Ising model on the bcc lattice, with J₁, J₂, J₄, J₅, J₆ and J₇

The infinite bcc lattice consists of the integer points (x, y, z) with all three coordinates even or all odd, with metric R² = x² + y² + z². Each site has a spin σ = ±1, and H = Σ J σᵢσⱼ, counting each pair once, with couplings labelled by symmetry class.

class | R² | example | pairs per site
1 | 3 | (0,0,0) to (1,1,1) | 4
2 | 4 | (0,0,0) to (2,0,0) | 3
4 | 11 | (0,0,0) to (3,1,1) | 12
5 | 12 | (0,0,0) to (2,2,2) | 4
6 | 16 | (0,0,0) to (4,0,0) | 3
7 | 19 | (0,0,0) to (3,3,1) | 12

Bound the ground-state energy per site, E₀, for (J₁, J₂, J₄, J₅, J₆, J₇) = (8, 1, −1, 2, −1, −1) and (10, 3, −3, −3, 3, 3).

With spatial averages C = ⟨σᵢσⱼ⟩, the energy per site is E = 4J₁C₁ + 3J₂C₂ + 12J₄C₄ + 4J₅C₅ + 3J₆C₆ + 12J₇C₇. An inequality that holds in every state of a small cluster can be averaged over all the cluster's symmetry images. That makes it a linear constraint on these moments in any configuration, periodic or not. Below, a, b, c, … are the values on a cluster's sites, in order, and brackets give the classes of their pairs. Each step adds a constraint that the last optimum violates, and minimizes E again. The steps were picked from a wider search, with the final certificate known.

For (8, 1, −1, 2, −1, −1), E = 32C₁ + 3C₂ − 12C₄ + 8C₅ − 3C₆ − 12C₇. Term by term, E ≥ −70 at the moments (C₁, C₂, C₄, C₅, C₆, C₇) = (−1, −1, 1, −1, 1, 1).
On the triangle a (0,0,0), b (3,3,1), c (1,1,3) [ac in class 4; bc in 5; ab in 7], ⟨(b+c−a)²⟩ = 3 − 2C₄ + 2C₅ − 2C₇ ≥ 1, as the sum is odd, so L₁ = 1 − C₄ + C₅ − C₇ ≥ 0. It was −2 at the last optimum; now linear programming gives E ≥ −54 at (−1, −1, 1, 1, 1, 1).
On the triangle a (0,0,0), b (4,0,0), c (1,1,1) [ac in 1; bc in 4; ab in 6], (a−b+c)² ≥ 1 gives L₂ = 1 + C₁ − C₄ − C₆ ≥ 0. It was −2; now E ≥ −48 at (−1, −1, 1, 1, −1, 1).
On (0,0,0), (3,3,1), (0,0,2) [ac in 2; ab, bc in 7], (a−b+c)² ≥ 1 gives L₃ = 1 + C₂ − 2C₇ ≥ 0. It was −2; now E ≥ −44 at (−1, −1, 1, 0, −1, 0).
On (0,0,0), (1,1,1), (2,2,2) [ab, bc in 1; ac in 5], (a+b+c)² ≥ 1 gives L₄ = 1 + 2C₁ + C₅ ≥ 0. It was −1; now E ≥ −42 at (−1, 1, 1, 1, −1, 1).
On (1,1,−1), (0,0,0), (3,3,1) [ab in 1; ac in 5; bc in 7], (a+b−c)² ≥ 1 gives L₅ = 1 + C₁ − C₅ − C₇ ≥ 0. It was −2; now E ≥ −32 at (−3/5, −3/5, 1, 1/5, −3/5, 1/5).
On (0,0,0), (0,2,0), (3,1,1) [ab in 2; ac, bc in 4], (a+b−c)² ≥ 1 gives L₆ = 1 + C₂ − 2C₄ ≥ 0. It was −8/5; now E ≥ −28 at (−1/2, 0, 1/2, 0, 0, 1/2).
On a (0,0,0), b (2,0,0), c (0,2,0), d (1,1,1), e (3,3,1), f (0,0,2), g (3,1,3), k (1,3,3) [ad, bd, cd, df in 1; ab, ac, af in 2; bc, bf, cf, de, dg, dk, eg, ek, gk in a further class 3, with R² = 8; be, bg, ce, ck, fg, fk in 4; ae, ag, ak, bk, cg, ef in 7], ⟨(a+b+c+2d−e+f−g−k)²⟩ = 11 + 16C₁ + 6C₂ − 12C₄ − 12C₇ ≥ 1, so L₇ = 5 + 8C₁ + 3C₂ − 6C₄ − 6C₇ ≥ 0. It was −5; now E ≥ −114/5 at (−2/5, 1, 0, −1/5, 3/5, 4/5).
On (−2,0,0), (0,0,0), (1,3,1) [ab in 2; bc in 4; ac in 7], (b+c−a)² ≥ 1 gives L₈ = 1 − C₂ + C₄ − C₇ ≥ 0. It was −4/5; now E ≥ −108/5 at (−2/5, 1, 2/5, −1/5, 1/5, 2/5).
On (−2,0,0), (0,0,0), (1,1,1) [bc in 1; ab in 2; ac in 4], (b+c−a)² ≥ 1 gives L₉ = 1 + C₁ − C₂ − C₄ ≥ 0. It was −4/5; now E ≥ −64/3 at (−1/3, 5/9, 1/9, −1/3, 5/9, 5/9).
The certificate is E + 64/3 = (1/3)L₁ + 3L₂ + (23/3)L₄ + (5/3)L₇ + (5/3)L₈ + (1/3)L₉, in which no term is negative. From above, a search of periodic cells suggests σ = −1 only where z ≡ 0 mod 3 (3-site cell, C11b order). Per cell 8 of 12, 2 of 9, 16 of 36, 8 of 12, 2 of 9 and 8 of 36 pairs are antiparallel, which matches the optimum, so E₀ = −64/3.
Relative to the ordering energy (a uniformly random configuration’s energy minus this one’s), 64/3, the gap went 228%, 153%, 125%, 106%, 97%, 50%, 31%, 6.9%, 1.3%, 0, and dropping one constraint reopens it to 1.8% (L₁), 6.3% (L₂), 71% (L₄), 31% (L₇), 6.6% (L₈) or 1.3% (L₉). The simpler choice of σ = −1 only where x ≡ 0 mod 2 (2-site cell, B2 order) has moments (−1, 1, −1, 1, 1, −1), so the certificate's nonzero terms are L₁ = 4 and L₇ = 12, and it lies (1/3)·4 + (5/3)·12 = 64/3 above the lower bound.

For (10, 3, −3, −3, 3, 3), E = 40C₁ + 9C₂ − 36C₄ − 12C₅ + 9C₆ + 36C₇. With L₁ to L₉, E ≥ −112 at (−1, −1/3, 1/3, 1, −1, −1).
On (−2,0,0), (0,0,0), (2,0,0) [ab, bc in 2; ac in 6], (a+b+c)² ≥ 1 gives L₁₀ = 1 + 2C₂ + C₆ ≥ 0. It was −2/3; now E ≥ −106 at (−1, −1/3, 1/3, 1, −1/3, −1).
On a (1,1,−1), b (1,3,−1), c (0,0,0), d (2,0,0), e (−1,3,1), f (3,3,1), g (0,0,2), k (2,0,2), add these lines, whose means follow the arrows:
  ac + ad → 2C₁
  −2ab → −2C₂
  −(ag + ak + bc + bd + ce + df) → −6C₄
  −(ae + af) → −2C₅
  bg + bk + ek + fg → 4C₇
  be + bf − (ck + dg) → 0, in class 3
Over 2⁸ states the least sum is −4, so L₁₁ = 2 + C₁ − C₂ − 3C₄ − C₅ + 2C₇ ≥ 0. It was −8/3; now E ≥ −526/7 at (−1, −5/7, −3/7, 1, 3/7, −1).
On the sites of L₁₁, add:
  ac + ad → 2C₁
  2gk − 2ab → 0, in class 2
  eg + fk − (ag + ak + bc + bd) → −2C₄
  ae + af → 2C₅
  2ef → 2C₆
  3(bg + bk) + 2(ek + fg) + cf + de → 12C₇
  be + bf − (ck + dg) → 0, in class 3
Over 2⁸ states the least sum is −8, so L₁₂ = 4 + C₁ − C₄ + C₅ + C₆ + 6C₇ ≥ 0. It was −8/7; now E ≥ −760/11 at (−10/11, −7/11, −2/11, 9/11, 3/11, −8/11).
On a (1,1,−1), b (−2,0,0), c (0,0,0), d (2,0,0), e (4,0,0), f (1,−3,1), g (1,1,1), k (1,1,3), add:
  2(cg + dg) → 4C₁
  2(cd + gk) + bc + de → 6C₂
  2(bg + cf + ck + df + dk + eg) → 12C₄
  3(bd + ce) + 2fg + ak → 9C₆
  2(bf + bk + ef + ek) → 8C₇
  fk − af → 0, in a further class 8, with R² = 20
Over 2⁸ states the least sum is −9, so L₁₃ = 9 + 4C₁ + 6C₂ + 12C₄ + 9C₆ + 8C₇ ≥ 0. It was −4; now E ≥ −887/14 at (−11/14, −41/70, 3/70, 4/7, 6/35, −11/20).
On a (−1,1,−1), b (1,1,−1), c (3,1,−1), d (0,0,0), e (2,0,0), f (0,2,0), g (2,2,0), k (1,1,1), l (0,0,2), m (0,2,2), add:
  ad + af + bd + bf + ce + cg + ek + gk + kl + km → 10C₁
  2lm + ab + df + eg − (bc + dl + fm) → 2C₂
  −(ae + ag + bl + bm + cd + cf) − 2(al + am) → −10C₄
  em + gl → 2C₅
  −2ac → −2C₆
  2(cl + cm) → 4C₇
  ck + el + gm − (ak + dm + fl) → 0, in class 3
Over 2¹⁰ states the least sum is −6, so L₁₄ = 3 + 5C₁ + C₂ − 5C₄ + C₅ − C₆ + 2C₇ ≥ 0. It was −17/7; now E ≥ −109/2 at (−1/2, −1/2, 0, 1, 0, −1/2).
On a (−1,−1,−1), b (0,0,0), c (2,2,0), d (1,1,1), e (2,0,2), f (0,2,2) [ab, bd, cd, de, df in 1; bc, be, bf, ce, cf, ef in 3; ad in 5; ac, ae, af in 7], ⟨(2a+b+c+d+e+f)²⟩ = 9 + 12C₁ + 4C₅ + 12C₇ + 12C₃ ≥ 1, so 2 + 3C₁ + C₅ + 3C₇ + 3C₃ ≥ 0. On a (−2,0,0), b (2,0,0), c (0,2,0), d (−1,1,1), e (1,1,1), f (0,0,2), g (0,2,2) [ad, be, cd, ce, df, dg, ef, eg in 1; cg, de, fg in 2; ac, af, bc, bf, cf in 3; ae, bd in 4; ag, bg in 5; ab in 6], ⟨(c+d+e+f+g−a−b)²⟩ = 7 + 8C₁ + 6C₂ − 4C₄ − 4C₅ + 2C₆ − 6C₃ ≥ 1, so 3 + 4C₁ + 3C₂ − 2C₄ − 2C₅ + C₆ − 3C₃ ≥ 0. Adding these two cancels C₃ and leaves L₁₅ = 5 + 7C₁ + 3C₂ − 2C₄ − C₅ + C₆ + 3C₇ ≥ 0. It was −5/2; now E ≥ −2644/57 at (−16/57, −5/57, 17/57, 2/57, −47/57, −25/57).
The certificate is E + 2644/57 = (742/285)L₁₀ + (2794/285)L₁₁ + (3/19)L₁₂ + (41/95)L₁₃ + (281/285)L₁₄ + (952/285)L₁₅. Take σ = −1 only at (0,−2,0), (0,0,0), (2,0,0), (2,2,0), (−1,1,1), (−1,3,1), (1,3,1), (0,−2,2), (−2,0,2), (0,0,2), (2,2,2), (1,−1,3), (1,1,3), (3,1,3), (−1,3,3), (1,1,5), with periods (4,4,0), (4,0,4), (0,4,4) (32-site cell). Per cell 84 of 128, 48 of 96, 132 of 384, 64 of 128, 96 of 96 and 252 of 384 pairs are antiparallel, and the moments are (−5/16, 0, 5/16, 0, −1, −5/16), so −2644/57 ≤ E₀ ≤ −44. The gap, (2794/285)·(1/8) + (3/19)·(1/2) + (281/285)·(1/4) + (952/285)·(1/4) = 136/57, comes from L₁₁ = 1/8, L₁₂ = 1/2, L₁₄ = 1/4 and L₁₅ = 1/4. The search did not close it.
Relative to the ordering energy, 44, the gap went 155%, 141%, 71%, 57%, 44%, 24%, 5.4%, and dropping one constraint widens it to 7.5% (L₁₀), 49% (L₁₁), 6.1% (L₁₂), 6.0% (L₁₃), 6.1% (L₁₄) or 24% (L₁₅). The simpler choice of σ = −1 only where x + y − z ≡ 0, 1, 3, 4, 6, 9, 12 mod 14 (14-site cell) has moments (−1/7, −1/7, 2/7, 0, −5/7, −3/7), so the certificate's nonzero terms are L₁₁ = 2/7, L₁₂ = 2/7, L₁₃ = 8/7, L₁₄ = 4/7 and L₁₅ = 1, and it lies (2794/285)·(2/7) + (3/19)·(2/7) + (41/95)·(8/7) + (281/285)·(4/7) + (952/285)·1 = 2890/399 above the lower bound.

The searches whose results were kept took 0.7 s, with candidate clusters and inequalities already listed.